Stability against breakup of t π⁺ μ⁻ μ⁻

Four point charges move in continuous three-dimensional space, with H = Σ pᵢ²/2mᵢ + Σᵢ<ⱼ qᵢqⱼ/rᵢⱼ and ħ = 1. Particles 1 to 4 are t, π⁺, μ⁻, μ⁻, with charges +1, +1, −1, −1 and masses 26.58, 1.321, 1, 1 in muon masses, so that energies are in muonic hartree. Only Coulomb forces act, and nothing decays. E is the bottom of the spectrum, at zero total momentum, with identical particles symmetric in space. Labels such as 13 name groups of particles. Is there a bound state, and by how much?

All bounds are rounded outwards (lower ones down, upper ones up), with T and the required −V rounded up. Percentages come from the printed numbers and, except the first trial function's, are rounded down.

By the HVZ theorem the continuum starts at the lowest breakup into two fragments. A trial energy proves binding only against lower bounds on those. A fragment with no attraction counts as 0, and a pair with attraction −g/r and ν = 1/mᵢ + 1/mⱼ has −g²/(2ν). Triples are bounded below by a verified local energy (Barta) or by their pairs. Upper bounds come from Gaussians or from their own breakups. Rounded outwards:
13 (t μ⁻), 14: g = 1, ν = 1/26.58 + 1, energy [−0.48188, −0.48187]
23 (π⁺ μ⁻), 24: g = 1, ν = 1/1.321 + 1, energy [−0.28458, −0.28457]
123 (t π⁺ μ⁻), 124: [−0.48265, −0.48187], not shown to be below its pair 13
134 (t μ⁻ μ⁻): [−0.51027, −0.50753], at least 5.3% below its pair 13
234 (π⁺ μ⁻ μ⁻): [−0.29951, −0.29769], at least 4.6% below its pair 23

The breakups, up to symmetry, are:
fragments | their charges | energy
13 + 24 | 0, 0 | [−0.76646, −0.76644]
134 + 2 | −1, +1 | [−0.51027, −0.50753]
123 + 4 | +1, −1 | [−0.48265, −0.48187]
234 + 1 | −1, +1 | [−0.29951, −0.29769]
12 + 34 | +2, −2 | 0
The lowest is 13 + 24.

A first trial function is exp(−Σ aᵢⱼrᵢⱼ²), with a₁₃ = a₁₄ = 0.12, a₂₃ = a₂₄ = 0.037 and the rest zero. Its kinetic energy is (3/2)Σaν ≈ (3/2)(2 × 0.12 × 1.038 + 2 × 0.037 × 1.757) ≈ 0.569. Each ⟨1/r⟩ is √(8/(πΩ)), where Ω is the pair's resistance in a network of conductances aᵢⱼ: Ω₁₂ = 17.68, Ω₁₃ = Ω₁₄ = 7.351, Ω₂₃ = Ω₂₄ = 16.70, Ω₃₄ = 12.74. The potential energy is 0.3795 − 2 × 0.5886 − 2 × 0.3905 + 0.4471 ≈ −1.132. The total, about −0.563, is 27% short of −0.76646.

Sums of such Gaussians, symmetrized and with every aᵢⱼ locally optimized as a random search adds terms, under a growing cap on their widths, give in ball arithmetic the upper bounds U. Margins are relative, and rounded down.
Gaussians | U | margin below −0.76646 | seconds
1 | −0.661 | −13.8% | 0.02
3 | −0.756 | −1.37% | 0.07
8 | −0.791 | 3.20% | 0.2
20 | −0.80324 | 4.79% | 0.9
60 | −0.80552 | 5.09% | 2.7
200 | −0.80570 | 5.11% | 13

U first passes −0.76646 with eight Gaussians. The system is bound, by at least 0.0392. A separate splitting of H into triples gives E ≥ −0.9297, so the binding energy is at most 0.164.

In the last trial state (⟨1/r⟩ is rounded so as to raise the energy, and ⟨r⟩ is uncertified):
pairs | qᵢqⱼ | ⟨1/r⟩ | ⟨r⟩ | ⟨r⟩ of the pair alone
12 | +1 | 0.36828 | 3.42 | –
13, 14 | −1 | 0.70969 | 2.34 | 1.56
23, 24 | −1 | 0.46551 | 3.17 | 2.64
34 | +1 | 0.37073 | 3.56 | –
Its potential energy is thus V ≤ −1.6113, and its kinetic energy is found to be T ≤ 0.55433/m₁ + 0.18055/m₂ + 0.32409/m₃ + 0.32409/m₄. For other masses the same state, best dilated, gives E ≤ −V²/(4T). That proves binding if it's below each breakup whose fragments don't have opposite charges, since a 1/r tail binds any that do. For example:
change | T | E ≤ | those breakups ≥ | verdict
m₁ × 0.8 | 0.81093 | −0.8004 | −0.7622 (13 + 24) | bound
m₁ × 1.25 | 0.80155 | −0.8097 | −0.7700 (13 + 24) | bound
m₂ × 0.8 | 0.83989 | −0.7728 | −0.7388 (13 + 24) | bound
m₂ × 1.25 | 0.77838 | −0.8338 | −0.7933 (13 + 24) | bound
m₃ × 0.8 | 0.88674 | −0.7319 | −0.7310 (14 + 23) | bound
m₃ × 1.25 | 0.74090 | −0.8760 | −0.8816 (13 + 24) | undecided
m₃ and m₄ × 0.8 | 0.96776 | −0.6706 | −0.6375 (13 + 24) | bound
m₃ and m₄ × 1.25 | 0.67608 | −0.9600 | −0.9181 (13 + 24) | bound
At the original masses it's enough that −V ≥ 1.5717 > √(4 × 0.80572 × 0.76646). The repulsions add up to at most 0.7391 and can only raise thresholds, so they could all be 5.3% stronger.

Suppose that only one level of the trial state's symmetry lay below ρ = −0.76646, which isn't proved. With the state's variance of 0.0133 and ρ − U ≥ 0.0392, Temple's inequality would give E ≥ −0.8057059 − 0.0133/0.0392 ≥ −1.145, no better than −0.9297. A further calculation, which weights the residual by the inverse kinetic energy (Lehmann and Goerisch), would give −0.806068. Without the hypothesis, this shows only that some level lies between that value and ρ.